Weighted clusters for the spin-1/2 Heisenberg model in a field on an eight-coordinated tetragonal net, J = (1, 1, 1), h = 4

Spins 1/2 sit on an infinite eight-coordinated tetragonal net. Its 3D cell has four sites (A1 to A4), and A1(0,0,1) is A1 shifted by (0,0,1) cells. Each cell's 16 bonds form three symmetry classes:
class 1, J₁ = 1: A1–A1(0,0,1), A2–A2(0,0,1), A3–A3(0,0,1), A4–A4(0,0,1) (making chains)
class 2, J₂ = 1: A1–A2(−1,0,0), A1–A4(0,1,0), A2–A3(0,1,0), A3–A4(1,0,0) (making squares)
class 3, J₃ = 1: A1–A2, A1–A2(0,0,−1), A1–A4, A1–A4(0,0,−1), A2–A3, A2–A3(0,0,−1), A3–A4, A3–A4(0,0,1) (making one-dimensional strands)
H = Σ J Sᵢ·Sⱼ − h Σ Sᶻᵢ counts each bond once, with h = 4 and ħ = 1. Bound the ground-state energy per site, e.

Bounds are rounded outwards (lower ones down, upper ones up), and a tiny safety margin can shift even round values. Unless stated otherwise, gaps and percentages come from the printed numbers.

Let c₁, c₂, c₃ be the means of ⟨S·S⟩ over each class and m that of ⟨Sᶻ⟩ over the sites. Then e = c₁ + c₂ + 2c₃ − 4m. Let each bond take the field 0.5 |J| from each end. One bond splits by its total Sᶻ, with levels −0.75, 0.25, −0.25, 0.75. Term by term, e ≥ −4 × 0.75 = −3.0000.

Any state bounds e from above. These repeat a unit along the given cell vectors, perhaps with commuting or disjoint gates on top, so that interval arithmetic can evaluate them on the infinite lattice.
optimized unit | repeated by | e ≤
24 unentangled spins | (1,1,0) (1,−1,−1) (0,0,3) | −1.2403
24 spins with 96 commuting gates exp(−iθSᶻSᶻ), one a bond, in local axes | (1,1,0) (1,−1,−1) (0,0,3) | −1.2929
two 12-site clusters | (1,1,0) (1,−1,−1) (0,0,3) | −1.2696
two 12-site clusters joined by four 4-site, two 3-site and one 2-site gate | (1,1,0) (1,−1,−1) (0,0,3) | −1.2906

For Anderson's cluster bound, spread one cell's total couplings, 4 for c₁, 4 for c₂, 8 for c₃ and −16 for m, over the matching terms in a cluster, to make an operator W. Averaged over its symmetry copies, ⟨W⟩ = 4e in the ground state, so e ≥ λ/4 for its lowest eigenvalue λ. The weights can be tuned, and other terms added with weights that cancel over equivalent places, since neither changes that average. These are six of 50 clusters tried with tuned weights, each the best trade-off of bound and simplicity in its size range, except IV, picked as a weaker contrast:
I, a square with two of its 20 neighbours: A1, A1(0,0,1), A2(−1,0,1), A2(−1,0,0), A4, A3(−1,0,0)
II, a square with four of its 20 neighbours: A1, A2, A3(0,1,0), A4(0,1,0), A1(0,0,1), A2(0,0,−1), A3(0,1,−1), A4(0,1,1)
III, A1 with its eight neighbours and one further site: A1, A2(−1,0,0), A4(0,1,0), A3(−1,1,0), A1(0,0,1), A1(0,0,−1), A2, A4, A2(0,0,−1), A4(0,0,−1)
IV, a class-3 square with six of its 16 neighbours: A1, A2, A3, A4, A1(0,0,1), A3(0,0,−1), A1(1,0,0), A1(0,−1,0), A3(−1,0,0), A3(0,1,0)
V, a triangle with nine of its 15 neighbours: A1, A2, A2(0,0,−1), A3(0,0,−1), A4(0,1,0), A4, A4(0,0,−1), A1(0,0,1), A1(0,0,−1), A2(−1,0,0), A3(0,1,0), A3(0,1,−1)
VI, A1 with its eight neighbours and five further sites: A1, A2, A4, A2(0,0,−1), A4(0,0,−1), A3(0,0,−1), A1(0,0,1), A1(0,0,−1), A2(−1,0,0), A4(0,1,0), A3(−1,0,0), A3(0,1,0), A3(−1,0,−1), A3(0,1,−1)

The table has certified lower bounds on e, with the number of free weights in brackets. The gap is from a row's best bound to the best trial state's energy, relative to that energy's magnitude, 1.2929.
cluster | sites | bonds by class | equal weights | tuned weights | added pair terms | added three-site terms | gap | seconds
I | 6 | 2+3+4 | −1.5354 | −1.5354 (2) | −1.5354 (4) | −1.5354 (8) | 19% | 0.5
II | 8 | 4+4+6 | −1.5709 | −1.4619 (3) | −1.4573 (9) | −1.4542 (27) | 12% | 0.8
III | 10 | 4+4+8 | −1.7303 | −1.4183 (7) | −1.4042 (15) | −1.3962 (33) | 8.0% | 2
IV | 10 | 2+4+8 | −1.9429 | −1.5569 (2) | −1.5555 (4) | −1.5309 (7) | 18% | 4
V | 12 | 5+4+14 | −1.7064 | −1.4070 (18) | −1.3893 (64) | not run | 7.5% | 7
VI | 14 | 6+6+16 | −1.6153 | −1.3988 (11) | −1.3837 (37) | not run | 7.0% | 16
On VI, tuned weights close 67% of the gap from −1.6153 and added pair terms 4.7%. The 8 sites of II beat the 10 of IV by 0.0767.

Number the sites of VI from 1 to 14. Each row's terms share its weight evenly.
for | terms | equal weight | mean in a ground state of that W | tuned weight
c₁ | 1–7, 1–8 | 4/3 | −0.322 | 2.47
c₁ | 2–4, 3–5 | 4/3 | −0.308 | 1.16
c₁ | 11–13, 12–14 | 4/3 | −0.171 | 0.37
c₂ | 1–9, 1–10 | 4/3 | −0.382 | 2.56
c₂ | 2–12, 3–11, 4–14, 5–13 | 8/3 | −0.234 | 1.44
c₃ | 1–2, 1–3, 1–4, 1–5 | 2 | −0.118 | 4.39
c₃ | 2–6, 3–6, 4–6, 5–6 | 2 | 0.105 | 0.89
c₃ | 2–7, 3–7, 4–8, 5–8 | 2 | 0.048 | 1.65
c₃ | 9–11, 9–13, 10–12, 10–14 | 2 | 0.120 | 1.07
m | 1 | −8/7 | −0.307 | −5.33
m | 2, 3, 4, 5 | −32/7 | 0.215 | −5.02
m | 6 | −8/7 | 0.499 | −0.34
m | 7, 8 | −16/7 | 0.450 | −1.64
m | 9, 10 | −16/7 | 0.446 | −1.87
m | 11, 12, 13, 14 | −32/7 | 0.289 | −1.8
Equal weights let m be −0.307 on site 1 but 0.499 on the equivalent site 6. Tuning gives these two terms the weights −5.3 and −0.34, and both means become 0.254 in a mixture of the tuned W's lowest states. For total Sᶻ = 2, 3, 4, 5, 6, W's lowest levels are −5.5235, −5.5944, −5.5961, −5.5100, −5.2897, and no other sector goes below the least of them. With these rounded weights, interval Cholesky factorization proves W ≥ −5.5961, so e ≥ −1.3991. The table's −1.3988 comes from a separate certificate, with the weights tuned to seven decimals.

That optimum still tells apart operators that the lattice makes equivalent. Added terms equalize the sets (a), (b) and (c) in turn, each the best of up to four tried, using five of the 26 further free weights.
set | added terms | mean just before its turn | weight
(a) | SˣSˣ + SʸSʸ on 1–11, 1–12, 1–13, 1–14 | 0.044 | −1.166
(a) | SˣSˣ + SʸSʸ on 2–10, 3–9, 4–10, 5–9 | 0.069 | 1.695
(a) | SˣSˣ + SʸSʸ on 7–11, 7–12, 8–13, 8–14 | 0.062 | −0.529
(b) | Sᶻ₁Sᶻ₁₁, Sᶻ₁Sᶻ₁₂, Sᶻ₁Sᶻ₁₃, Sᶻ₁Sᶻ₁₄ | 0.081 | 0.457
(b) | Sᶻ₂Sᶻ₁₀, Sᶻ₄Sᶻ₁₀, Sᶻ₃Sᶻ₉, Sᶻ₅Sᶻ₉ | 0.081 | 0.5
(b) | Sᶻ₇Sᶻ₁₁, Sᶻ₇Sᶻ₁₂, Sᶻ₈Sᶻ₁₃, Sᶻ₈Sᶻ₁₄ | 0.050 | −0.957
(c) | SˣSˣ + SʸSʸ on 1–6 | 0.068 | −0.207
(c) | SˣSˣ + SʸSʸ on 2–3, 4–5 | 0.124 | 0.207
The 15 earlier weights are now 2.655, 0.813, 0.532, 2.679, 1.321, 4.875, 0.64, 1.538, 0.947, −5.947, −4.53, −0.236, −1.514, −1.881, −1.892. With this rounding, W ≥ −5.5565, so e ≥ −1.3892, a gain of 0.0099. With unrounded weights, the three steps bring 48%, 37% and 15% of the gain. The table's −1.3837 comes from a separate certificate, with all 37 free weights tuned to seven decimals.

The best lower bound is the table's entry for VI with added pair terms, whose certificate isn't printed. So −1.3837 ≤ e ≤ −1.2929, which is 0.0526 to 0.1434 below the unentangled state's −1.2403. Diagonalizing 16 sites with periods (1,1,−1) (1,0,1) (0,1,2) gives an uncertified −1.2641, which the upper bound rules out for the infinite lattice.
uncertified mean | optimum of cluster VI | best trial state | difference × coefficient in e
c₁ | −0.1113 | −0.0216 | 0.0897
c₂ | −0.1769 | −0.1187 | 0.0582
c₃ | −0.0278 | −0.0216 | 0.0124
m | 0.2599 | 0.2774 | −0.0700
The last column adds up to 0.0903, which differs from cluster VI's gap of 0.0908 owing to rounding.

Retuning cluster V, without added terms, at other values of h gives these bounds, beside its uncertified means:
h | e ≥ | c₁ | c₂ | c₃ | m
1 | −0.9397 | −0.17 | −0.36 | −0.17 | 0.06
2 | −1.0334 | −0.16 | −0.33 | −0.15 | 0.12
3 | −1.1884 | −0.14 | −0.27 | −0.11 | 0.19
5 | −1.6871 | −0.04 | −0.11 | 0.01 | 0.31
6 | −2.0417 | 0.12 | 0.08 | 0.12 | 0.42
8 | −3.0001 | 0.25 | 0.25 | 0.25 | 0.50
Used as a trial state at another h, the original ground state has energy e + (−m)(h − 4), which can't be below that row's bound. Since e ≤ −1.2929, h = 6 gives m ≤ (−2.0417 + 1.2929)/(−2) ≤ 0.375 and h = 2 gives m ≥ (−1.0334 + 1.2929)/2 ≥ 0.129.